Lattice gas on the Shastry–Sutherland lattice, with a hard core, V₂, V₃, V₄ and V₆

The infinite Shastry–Sutherland lattice has sites (1,−2), (−2,−1), (2,1), (−1,2), repeated with periods (6,0) and (0,6), with metric R² = x² + y². Each site has an occupation n = 0 or 1, and H = Σ V nᵢnⱼ, counting each pair once, with couplings labelled by symmetry class. No two particles may form a pair of class 1.

class | R² | example | pairs per site
1 | 8 | (4,−1) to (2,1) | 1/2
2 | 10 | (2,1) to (−1,2) | 2
3 | 20 | (−2,−1) to (2,1) | 1
4 | 32 | (1,−2) to (5,2) | 1/2
6 | 36 | (−4,1) to (2,1) | 2

Bound the least energy per site E₀ at each density θ from 0 to close packing, for (V₂, V₃, V₄, V₆) = (20, 10, 3, −3), (8, 6, 1, −6), (10, 9, −1, 11) and (6, 3, 2, 1).

With spatial averages θ = ⟨n⟩ and P = ⟨nᵢnⱼ⟩, the energy per site is E = 2V₂P₂ + V₃P₃ + (1/2)V₄P₄ + 2V₆P₆. An inequality that holds in every state of a small cluster can be averaged over all the cluster's symmetry images. That makes it a linear constraint on these moments in any configuration, periodic or not. Below, a, b, c, … are the values on a cluster's sites, in order, and brackets give the classes of their pairs. Coexisting domains of two structures attain the chord between their points (θ, E). Kanamori's method proves a chord to be E₀ by writing E minus the chord as a sum of nonnegative terms.

For (20, 10, 3, −3), E = 40P₂ + 10P₃ + (3/2)P₄ − 6P₆. A search of periodic cells suggests these structures, with moments (θ, P₂, P₃, P₄, P₆):
I: the empty lattice; (0, 0, 0, 0, 0); E = 0
II: particles only where x + y ≡ 1 mod 3 (4-site cell); (1/4, 0, 0, 0, 1/4); E = −3/2
III: particles only where y ≡ 1, 5 mod 9 (12-site cell); (1/3, 0, 1/6, 1/3, 1/6); E = 7/6
IV: particles only where x ≡ 2 mod 3 (4-site cell); (1/2, 1/4, 0, 0, 1/2); E = 7

On the triangle a (1,−2), b (−1,2), c (1,4) [bc excluded; ab in class 3; ac in 6], the integer N = b+c−a has ⟨N⟩ = θ and ⟨N²⟩ = 3θ − 2P₃ − 2P₆, so N(N−1) ≥ 0 gives L₁ = θ − P₃ − P₆ ≥ 0.
Chord I–II is exact, as E + 6θ = 6L₁ + 40P₂ + 16P₃ + (3/2)P₄ ≥ 0.
On the rhombus a (1,−2), b (4,−1), c (2,1), d (5,2) [bc excluded; ab, ac, bd, cd in 2; ad in 4], N = a+b+c+d has ⟨N⟩ = 4θ and ⟨N²⟩ = 4θ + 8P₂ + 2P₄, so (N−1)(N−2) ≥ 0 gives L₂ = 1 − 4θ + 4P₂ + P₄ ≥ 0.
On the square a (1,−2), b (−2,−1), c (2,1), d (−1,2) [ab, ac, bd, cd in 2; ad, bc in 3], N = a+b+c+d has ⟨N⟩ = 4θ and ⟨N²⟩ = 4θ + 8P₂ + 4P₃, so (N−1)(N−2) ≥ 0 gives L₃ = 1 − 4θ + 4P₂ + 2P₃ ≥ 0.
Chord II–III is exact, as E − (32θ − 19/2) = 6L₁ + (3/2)L₂ + 8L₃ + 2P₂ ≥ 0.
On (2,1), (−1,2), (1,4) [bc excluded; ab, ac in 2], (a+b+c−1)(a+b+c−2) ≥ 0 gives L₄ = 1 − 3θ + 2P₂ ≥ 0.
Chord III–IV is exact, as E − (35θ − 21/2) = 6L₁ + (3/2)L₂ + 8L₃ + L₄ ≥ 0.
On (4,−1), (2,1) [excluded], L₅ = ⟨(1−a)(1−b)⟩ = 1 − 2θ ≥ 0.
Also 1/2 − θ = (1/2)L₅, so IV is close-packed.

So at chemical potential μ the ground state has θ = 1/4 for −6 < μ < 32 and θ = 1/3 for 32 < μ < 35. A linear program at fixed θ also bounds E₀, starting from the range that the one-site moment leaves each term alone (Fréchet's inequalities). The table gives its bound at the θ of II, III and IV as larger clusters are admitted, and the worst gap there, relative to |E| = 7 of IV.

θ | 1/4 | 1/3 | 1/2 | gap
each term alone (Fréchet) | −3/2 | −2 | −3 | 143%
plus L on ≤ 2 sites | −3/2 | −2 | −3 | 143%
plus L on ≤ 3 sites | −3/2 | −2 | 7 | 45%
plus L on ≤ 4 sites | −3/2 | 7/6 | 7 | 0

For (8, 6, 1, −6), E = 16P₂ + 6P₃ + (1/2)P₄ − 12P₆. The candidates are:
I: θ = 0, E = 0
II: θ = 1/4, E = −3
IV: θ = 1/2, E = −2

Chord I–II is exact, as E + 12θ = 12L₁ + 16P₂ + 18P₃ + (1/2)P₄ ≥ 0.
Chord II–IV is exact, as E − (4θ − 4) = 12L₁ + (1/2)L₂ + (7/2)L₃ + 11P₃ ≥ 0.
So θ = 1/4 for −12 < μ < 4.

For (10, 9, −1, 11), E = 20P₂ + 9P₃ − (1/2)P₄ + 22P₆. The candidates are:
I: θ = 0, E = 0
V: particles only at (4,−7), (−1,−4), (7,−2), (2,1), (−7,2), (−2,5), (8,7), (−5,10), with periods (18,0), (0,18) (36-site cell); (2/9, 0, 0, 2/9, 0); E = −1/9
VI: particles only at (4,−7), (−4,−5), (−7,−4), (1,−2), (10,−1), (2,1), (5,2), (−5,4), (−2,5), (8,7), (−1,8), (7,10), with periods (18,0), (0,18) (36-site cell); (1/3, 1/9, 0, 1/3, 0); E = 37/18
VII: particles only at (1,−14), (4,−7), (5,−4), (1,−2), (−16,1), (2,1), (−13,2), (−1,2), (−2,5), (1,10), with periods (6,6), (18,−18) (24-site cell); (5/12, 1/6, 1/4, 1/6, 0); E = 11/2
VIII: particles only where 3x + y ≡ 1, 11 mod 12 (8-site cell); (1/2, 1/4, 1/2, 0, 0); E = 19/2

On (1,−2), (−1,2), (5,2) [ab in 3; ac in 4; bc in 6], (b+c−a)(b+c−a−1) ≥ 0 gives L₆ = θ − P₃ − P₄ + P₆ ≥ 0.
Chord I–V is exact, as E + (1/2)θ = (1/2)L₆ + 20P₂ + (19/2)P₃ + (43/2)P₆ ≥ 0.
On a (1,−2), b (−2,−1), c (−4,1), d (2,1), e (−1,2), f (1,4), add these lines, whose means follow the arrows:
  −c − 2(a + b + d + e) → −9θ
  2(ab + ad + be + de) + ce → 9P₂
  2(ae + bd) → 4P₃
  2cd + af → 3P₆
  ac − cf → 0, in a further class 5, with R² = 34
Over 36 allowed states the least sum is −2, so L₇ = 2 − 9θ + 9P₂ + 4P₃ + 3P₆ ≥ 0.
Chord V–VI is exact, as E − ((39/2)θ − 40/9) = (1/2)L₆ + (20/9)L₇ + (11/18)P₃ + (89/6)P₆ ≥ 0.
On the sites of L₁, (a+b+c−1)(a+b+c−2) ≥ 0 gives L₈ = 1 − 3θ + P₃ + P₆ ≥ 0.
On a (1,−2), b (−2,−1), c (4,−1), d (−4,1), e (2,1), f (−1,2), g (1,4), add:
  −c − 2(a + f + g) − 3d − 4(b + e) → −18θ
  3df + ab + ac + ae + bf + ef + eg → 9P₂
  3be + af → 4P₃
  3(bc + de) + ag → 7P₆
  bg + dg − 2cf → 0, in class 5
Over 54 allowed states the least sum is −5, so L₉ = 5 − 18θ + 9P₂ + 4P₃ + 7P₆ ≥ 0.
Chord VI–VII is exact, as E − ((124/3)θ − 211/18) = (1/2)L₆ + (11/18)L₈ + (20/9)L₉ + (16/3)P₆ ≥ 0.
On a (1,−2), b (−1,2), c (5,2), d (1,4) [bd excluded; ab, cd in 3; ac in 4; ad, bc in 6], N = a+b+c+d has ⟨N⟩ = 4θ and ⟨N²⟩ = 4θ + 4P₃ + 2P₄ + 4P₆, so (N−1)(N−2) ≥ 0 gives L₁₀ = 1 − 4θ + 2P₃ + P₄ + 2P₆ ≥ 0.
On a (5,−4), b (1,−2), c (7,−2), d (4,−1), e (2,1), f (−1,2), g (5,2), k (1,4), add:
  −(a + b + c + f + g + k) − 2(d + e) → −10θ
  ad + bd + be + cd + dg + ef + eg + ek → 8P₂
  −bg → −P₄
  ag + bc + bk + fg → 4P₆
Over 108 allowed states the least sum is −3, so L₁₁ = 3 − 10θ + 8P₂ − P₄ + 4P₆ ≥ 0.
Chord VII–VIII is exact, as E − (48θ − 29/2) = (3/2)L₆ + (7/2)L₈ + (7/2)L₁₀ + (5/2)L₁₁ ≥ 0.
So θ = 2/9 for −1/2 < μ < 39/2, θ = 1/3 for 39/2 < μ < 124/3 and θ = 5/12 for 124/3 < μ < 48. At θ = 1/2 the linear program's bound, with Fréchet's inequalities always kept, drops from 19/2 to 183/20 without L₈. No other single L matters there.

For (6, 3, 2, 1), E = 12P₂ + 3P₃ + P₄ + 2P₆. The candidates are:
I: θ = 0, E = 0
IX: particles only where 4x + 3y ≡ 1, 17, 20, 28 mod 30 (20-site cell); (1/5, 0, 0, 0, 0); E = 0
X: particles only where y ≡ 4, 11 mod 12 (8-site cell); (1/4, 0, 0, 0, 1/8); E = 1/4
XI: particles only at (1,−8), (−8,−7), (10,−7), (−4,−5), (5,−4), (13,−2), (−2,−1), (2,1), (8,1), (−7,2), (−2,5), (10,5), (−7,8), (5,8), (1,10), (13,10), (−4,13), (8,13), with periods (24,0), (0,24) (64-site cell); (9/32, 0, 7/64, 1/8, 3/64); E = 35/64
XII: particles only where 4x + 3y ≡ 1, 2, 4, 5, 13, 23 mod 30 (20-site cell); (3/10, 0, 3/20, 1/5, 1/20); E = 3/4
III: θ = 1/3, E = 7/6
XIII: particles only where y ≡ 1, 4, 8, 11 mod 15 (20-site cell); (2/5, 1/10, 1/10, 1/5, 1/5); E = 21/10
IV: θ = 1/2, E = 4

Chord I–IX is exact, as E = 12P₂ + 3P₃ + P₄ + 2P₆ ≥ 0.
On a (1,−2), b (2,1), c (−1,2), d (5,2), e (1,4) [ce excluded; ab, bc, bd, be in 2; ac, de in 3; ad in 4; ae, cd in 6], N = a+b+c+d+e has ⟨N⟩ = 5θ and ⟨N²⟩ = 5θ + 8P₂ + 4P₃ + 2P₄ + 4P₆, so (N−1)(N−2) ≥ 0 gives L₁₂ = 1 − 5θ + 4P₂ + 2P₃ + P₄ + 2P₆ ≥ 0.
Chord IX–X is exact, as E − (5θ − 1) = L₁₂ + 8P₂ + P₃ ≥ 0.
On (4,−1), (−1,2), (1,4) [bc excluded; ab, ac in 5], (b+c−a)(b+c−a−1) ≥ 0 gives θ − 2P₅ ≥ 0. On a (1,−2), b (−2,−1), c (2,1), d (−1,2), e (1,4) [de excluded; ab, ac, bd, cd, ce in 2; ad, bc in 3; be in 5; ae in 6], N = a+b+c+d+e has ⟨N⟩ = 5θ and ⟨N²⟩ = 5θ + 10P₂ + 4P₃ + 2P₆ + 2P₅, so (N−1)(N−2) ≥ 0 gives 1 − 5θ + 5P₂ + 2P₃ + P₆ + P₅ ≥ 0. Adding these two with weights 1 and 2 cancels P₅ and leaves L₁₃ = 2 − 9θ + 10P₂ + 4P₃ + 2P₆ ≥ 0.
On a (5,−4), b (1,−2), c (7,−2), d (−2,−1), e (2,1), f (−1,2), g (5,2), k (1,4), l (−2,5), m (4,5), add:
  a + c − (b + d + g + m) − 2e − 3(f + k + l) → −13θ
  3(fl + kl) + 2(ef + ek) + bd + be + df + eg + gm + km → 16P₂
  bf + de + em + gk − (ab + cg) → 2P₃
  2el → 2P₄
  bk + dl + fg + lm → 4P₆
  dk + fm − (ae + ce) → 0, in class 5
  bl + gl − (ad + cm) → 0, in a further class 7, with R² = 58
Over 576 allowed states the least sum is −3, so L₁₄ = 3 − 13θ + 16P₂ + 2P₃ + 2P₄ + 4P₆ ≥ 0.
Chord X–XI is not proved: E − ((19/2)θ − 47/22) = (6/11)L₂ + (4/11)L₁₂ + (6/11)L₁₃ + (1/22)L₁₄ + (24/11)P₂ ≥ 0 falls 1/88 short, at moments (3/11, 0, 1/11, 1/11, 1/22) for which no structure was found.
Chord XI–XII is exact, as E − ((65/6)θ − 5/2) = (2/3)L₂ + (2/3)L₁₃ + (1/6)L₁₄ ≥ 0.
On a (1,−2), b (2,1), c (−1,2), d (1,4) [cd excluded; ab, bc, bd in 2; ac in 3; ad in 6], N = a+b+c+d has ⟨N⟩ = 4θ and ⟨N²⟩ = 4θ + 6P₂ + 2P₃ + 2P₆, so (N−1)(N−2) ≥ 0 gives L₁₅ = 1 − 4θ + 3P₂ + P₃ + P₆ ≥ 0.
Chord XII–III is exact, as E − ((25/2)θ − 3) = L₂ + (1/2)L₁₃ + L₁₅ ≥ 0.
Chord III–XIII is exact, as E − (14θ − 7/2) = L₂ + (1/2)L₃ + 2L₁₅ ≥ 0.
On a (1,−2), b (4,−1), c (2,1), d (−1,2), e (5,2), f (1,4), add:
  −b − 2(a + c + d + e + f) → −11θ
  ab + ac + be + cd + ce + cf → 6P₂
  ad + ef → 2P₃
  ae → P₄
  af + de → 2P₆
Over 36 allowed states the least sum is −3, so L₁₆ = 3 − 11θ + 6P₂ + 2P₃ + P₄ + 2P₆ ≥ 0.
Chord XIII–IV is exact, as E − (19θ − 11/2) = (1/2)L₃ + 2L₄ + L₁₆ ≥ 0.
So θ = 1/5 for 0 < μ < 5, θ = 3/10 for 65/6 < μ < 25/2, θ = 1/3 for 25/2 < μ < 14 and θ = 2/5 for 14 < μ < 19. This leaves out the structures next to an unproved chord. At θ = 1/2 the linear program's bound drops from 4 to 11/3 without L₄. No other single L matters there.

The searches whose results were kept took 2 s.